A ring of 18 squares around 2/5 of a flux quantum

A · · · ·
B C D E ·
F G ○ H I
J K ○ L M
N O P Q R

A flux f = 2/5 threads the hole ○, and the lettered unit squares are field-free, with Neumann walls. Bound the lowest eigenvalue λ₁ of the continuum magnetic Laplacian.

Bounds, including those on the difference between two levels, are rounded outwards (lower ones down, upper ones up). Gaps and that difference come from the printed bounds.

For an upper bound, let ψ have constant modulus, and let its phase change only across the strips from the hole to the outside: D and P of length 1; FG, HI, JK and LM of length 2. They add like resistors, to Σ1/length = 4, so λ₁ ≤ (4π/5)²/(18×4) ≤ 0.0878.

From below, split ψ into its means on the squares and a remainder, which costs at least π². That gives 1/λ₁ ≤ 1/a + 1/π², where a is the lowest level of the squares' graph Laplacian, with the phase 4π/5 on OP. Less 0.0406, that matrix has these Gaussian pivots:

square | neighbours | diagonal | pivot
A | B | 0.9594 | 0.959
B | A C F | 2.9594 | 1.917
C | B D G | 2.9594 | 2.438
D | C E | 1.9594 | 1.549
E | D H | 1.9594 | 1.314
F | B G J | 2.9594 | 2.282
G | C F K | 2.9594 | 1.648
H | E I L | 2.9594 | 2.152
I | H M | 1.9594 | 1.495
J | F K N | 2.9594 | 2.313
K | G J O | 2.9594 | 1.540
L | H M Q | 2.9594 | 2.334
M | I L R | 2.9594 | 1.540
N | J O | 1.9594 | 1.293
O | K N P | 2.9594 | 0.803
P | O Q | 1.9594 | 0.714
Q | L P R | 2.9594 | 1.279
R | M Q | 1.9594 | 0.0014

All 18 are positive, so a > 0.0406 and λ₁ ≥ 0.0404. On Crouzeix–Raviart triangles of diameter h:

h | edges | Liu's bound | linear Ritz | gap/Ritz | time
1 | 121 | 0.0448 | 0.0560 | 20% | 10 ms
1/2 | 458 | 0.0476 | 0.0522 | 8.8% | 50 ms
1/4 | 1780 | 0.0488 | 0.0507 | 3.7% | 0.1 s
1/8 | 7016 | 0.04940 | 0.05011 | 1.4% | 0.4 s

Given Liu's bound on a higher level, Lehmann–Goerisch with quartic elements encloses two.

f | graph bound | given | λ₁ | λ₂ | strips' bound
1/12 | 0.00184 | λ₃ ≥ 0.461 | 0.002256 to 0.002257 | 0.2044 to 0.2045 | π²/2592 ≤ 0.00381
1/6 | 0.00737 | λ₃ ≥ 0.479 | 0.008984 to 0.008986 | 0.1855 to 0.1856 | π²/648 ≤ 0.0153
1/4 | 0.0163 | λ₃ ≥ 0.502 | 0.02005 to 0.02006 | 0.1602 to 0.1603 | π²/288 ≤ 0.0343
1/3 | 0.0287 | λ₃ ≥ 0.524 | 0.03517 to 0.03518 | 0.1327 to 0.1328 | π²/162 ≤ 0.0610
2/5 | 0.0404 | λ₃ ≥ 0.537 | 0.04974 to 0.04975 | 0.1111 to 0.1112 | 2π²/225 ≤ 0.0878
5/12 | 0.0435 | λ₃ ≥ 0.539 | 0.05361 to 0.05362 | 0.1060 to 0.1061 | 25π²/2592 ≤ 0.0952
1/2 | 0.0548 | λ₃ ≥ 0.545 | 0.06851 to 0.06852 | 0.08832 to 0.08834 | π²/72 ≤ 0.138

At f = 1/2 they avoid crossing by 0.0198 to 0.0199, and the lower quartic state has these probabilities, in percent and uncertified:

11.5    ·    ·    ·    ·
10.6  8.1  3.8  1.0    ·
10.4  9.3    ○  0.1 <0.1
10.3  9.3    ○  0.5  0.4
 9.8  8.0  4.4  1.6  0.9